The Neumann gap of a polyomino of 16 squares

A B C · · · ·
· D E F G · ·
H I · J K L M
N O · · · P ·

With ∂ψ/∂n = 0 on the boundary of these 16 unit squares, the continuum −∇² has λ₁ = 0. Bound λ₂. Where does the comparison with a graph lose?

Bounds are rounded outwards (lower ones down, upper ones up). Widths come from the printed bounds.

Let m be the mean of ψ on a square. Over adjacent pairs, Σ(m − m′)² ≤ ∫|∇ψ|², and the variance within the squares is at most ∫|∇ψ|²/π². Adding the variances between and within them gives 1/λ₂ ≤ 1/a + 1/π², where a is the gap of the squares' graph Laplacian.

Dropping BD, JK and NO leaves a tree. Join every pair of squares by its path. By Cauchy–Schwarz, 16/a is at most the largest total length of the paths through one link.

link | smaller side | sizes | each side's summed distances to it | total length
EF | FGJKLMP | 7, 9 | 15, 19 | 7×9 + 9×15 + 7×19 = 331
FG | GKLMP | 5, 11 | 9, 29 | 5×11 + 11×9 + 5×29 = 299
DE | DHINO | 5, 11 | 8, 28 | 5×11 + 11×8 + 5×28 = 283
GK | KLMP | 4, 12 | 5, 40 | 4×12 + 12×5 + 4×40 = 268
DI | HINO | 4, 12 | 4, 39 | 4×12 + 12×4 + 4×39 = 252
KL | LMP | 3, 13 | 2, 52 | 3×13 + 13×2 + 3×52 = 221
CE | ABC | 3, 13 | 3, 35 | 3×13 + 13×3 + 3×35 = 183
HI | HN | 2, 14 | 1, 52 | 2×14 + 14×1 + 2×52 = 146
BC | AB | 2, 14 | 1, 48 | 2×14 + 14×1 + 2×48 = 138
HN | N | 1, 15 | 0, 66 | 15 + 66 = 81
LM | M | 1, 15 | 0, 66 | 15 + 66 = 81
LP | P | 1, 15 | 0, 66 | 15 + 66 = 81
AB | A | 1, 15 | 0, 62 | 15 + 62 = 77
IO | O | 1, 15 | 0, 54 | 15 + 54 = 69
FJ | J | 1, 15 | 0, 42 | 15 + 42 = 57

So a ≥ 16/331 and λ₂ ≥ 0.0481. The full Laplacian has the diagonal (1, 3, 2, 3, 3, 3, 2, 2, 3, 2, 3, 3, 1, 2, 2, 1). With 0.0889 taken off it, the pivots are 0.911, 1.81, 1.36, 2.14, 1.25, 2.11, 1.44, 1.91, 1.40, 1.20, 0.633, 1.33, 0.160, 0.659, −9.43, 0.00022. Only O's is negative, so a > 0.0889 and λ₂ ≥ 0.0881. From above, try a bilinear ψ with these corner values:

−10  −9  −7  −6   ·   ·   ·   ·
−10 −10  −7  −1  10  13   ·   ·
−18 −15 −10   4  11  16  23  24
−19 −18 −18  10  12  19  22  24
−19 −19 −19   ·   ·  23  22   ·

Summed from A to P, ∫|∇ψ|² = (4 + 40 + 136 + 196 + 670 + 556 + 124 + 52 + 244 + 220 + 244 + 172 + 16 + 4 + 6 + 46)/6 = 455, ∫ψ² = (3424 + 2470 + 1054 + 4066 + 760 + 1570 + 5686 + 11050 + 8488 + 3184 + 7690 + 14482 + 19468 + 12658 + 12324 + 16660)/36 = 20839/6 and ∫ψ = −1/4. Without its mean, ψ gives λ₂ ≤ 0.132. On triangles of diameter h, Crouzeix–Raviart elements with Liu's correction, and conforming linear ones, give these lower and upper bounds:

h | edges | lower | upper | width/upper | time
1 | 110 | 0.100 | 0.134 | 25% | 20 ms
1/2 | 412 | 0.109 | 0.123 | 11% | 20 ms
1/4 | 1592 | 0.1128 | 0.1182 | 4.6% | 50 ms
1/8 | 6256 | 0.1143 | 0.1165 | 1.9% | 0.3 s (also bounding λ₃ to λ₆)

Test each step on an accurate normalized trial state, of energy 0.1154 (uncertified). Its Σ(m − m′)² is 0.0905, which is 78% of that energy. Its means carry 99.2% of the norm, and their Rayleigh quotient on the graph is 0.0912, against a ≈ 0.0889. The largest jumps in m are 0.16 at EF, 0.11 at DE, 0.097 at FG and 0.095 at KL.